A particle in a polyiamond of 16 triangles

·· ·· ·· ▲A ·· ▲B
▲C ▼D ▲E ▼F ▲G ▼H
▼I ▲J ▼K ▲L ▼M ▲N
·· ▼O ·· ▼P ·· ··

These equilateral triangles of side 1 are joined along their common edges. Bound the lowest eigenvalue λ₁ of the continuum −∇² with hard walls. Where is the particle?

Bounds are rounded outwards (lower ones down, upper ones up), and the tabulated levels μ are rounded down. Gaps come from the printed bounds.

The area is 4√3, so Faber–Krahn gives λ₁ ≥ 2.622. Along the three lattice directions, chord lengths ℓ are at most (3, 3, 3) in E, F, G, K, L and M; (3, 3, 2) in D and J; (3, 2, 2) in C and I. Each chord costs at least π²/ℓ², |∇ψ|² is 2/3 of the three squared derivatives' sum, and no triangle, listed or not, has a smaller Σ1/ℓ² than the first, so λ₁ ≥ (2π²/3)(1/9 + 1/9 + 1/9) ≥ 2.193.

Crouzeix–Raviart functions are linear on each triangle and match only at edge midpoints. Their lowest level μ obeys μu = 16u − 4s, where s sums u over the other edges of an edge's two triangles. By Collatz–Wielandt, the largest s/u for any positive u on the 17 inner edges bounds μ from below:

edge | u | s | s/u ≤
AF | 50 | 87 + 80 = 167 | 3.340
BH | 16 | 52 | 3.250
CD | 26 | 21 + 63 = 84 | 3.231
CI | 21 | 26 + 42 = 68 | 3.239
DE | 63 | 26 + 87 + 97 = 210 | 3.334
EF | 87 | 50 + 63 + 97 + 80 = 290 | 3.334
EK | 97 | 63 + 87 + 81 + 93 = 324 | 3.341
FG | 80 | 50 + 87 + 52 + 78 = 267 | 3.338
GH | 52 | 16 + 80 + 78 = 174 | 3.347
GM | 78 | 80 + 52 + 81 + 48 = 261 | 3.347
IJ | 42 | 21 + 81 + 37 = 139 | 3.310
JK | 81 | 97 + 42 + 37 + 93 = 269 | 3.321
JO | 37 | 42 + 81 = 123 | 3.325
KL | 93 | 97 + 81 + 81 + 52 = 311 | 3.345
LM | 81 | 78 + 93 + 52 + 48 = 271 | 3.346
LP | 52 | 93 + 81 = 174 | 3.347
MN | 48 | 78 + 81 = 159 | 3.313

So μ ≥ 16 − 4×87/26 = 34/13, from GH, GM and LP. Liu's bound 1/λ₁ ≤ 1/μ + (0.1893h)² allows for what such functions miss on triangles of side h. With h = 1 it gives λ₁ ≥ 2.391. From above, take a continuous piecewise linear ψ with these values on the lattice with h = 1/2, where dots lie on the wall:

                 ·       ·
               ·   ·   ·   ·
     ·   ·   ·   6   ·   1   ·
   ·   8  13  15  13   6   ·
 ·   7  15  20  19  12   ·
   ·   9  14  16  13   5   ·
     ·   5   ·   6   ·   ·   ·
       ·   ·   ·   ·
         ·       ·

With Σψ² = 2667 and Σψψ′ = 6137 over neighbouring pairs, λ₁ ≤ 32(8001 − 6137)/(8001 + 6137) ≤ 4.219. On finer meshes, the same two methods give:

h | edges | μ | lower | upper | gap/upper | time
1/2 | 82 | 3.265 | 3.172 | 4.211 | 25% | 7 ms
1/4 | 356 | 3.4949 | 3.467 | 3.824 | 9.3% | 10 ms
1/8 | 1480 | 3.582 | 3.574 | 3.705 | 3.5% | 30 ms
1/16 | 6032 | 3.616 | 3.614 | 3.664 | 1.4% | 0.3 s (also bounding λ₂ to λ₅)

Given λ₂ ≥ 7.15 from the last mesh, Lehmann–Goerisch with 1953 quartic functions narrows this to 3.63853 ≤ λ₁ ≤ 3.63875.

From the largest down, the probabilities in the best trial state, and in brackets those of the Crouzeix–Raviart eigenvector at h = 1 (both uncertified), are K 20.9% (17.5%), E 18.9% (14.9%), L 11.5% (13.0%), F 11.0% (11.8%), G 9.5% (11.1%), M 9.2% (10.9%), J 6.9% (6.7%), D 4.2% (3.2%), I 2.9% (1.5%), C 2.5% (0.7%), H 0.7% (2.1%), P 0.5% (2.0%) and the other four together 1.3% (4.6%).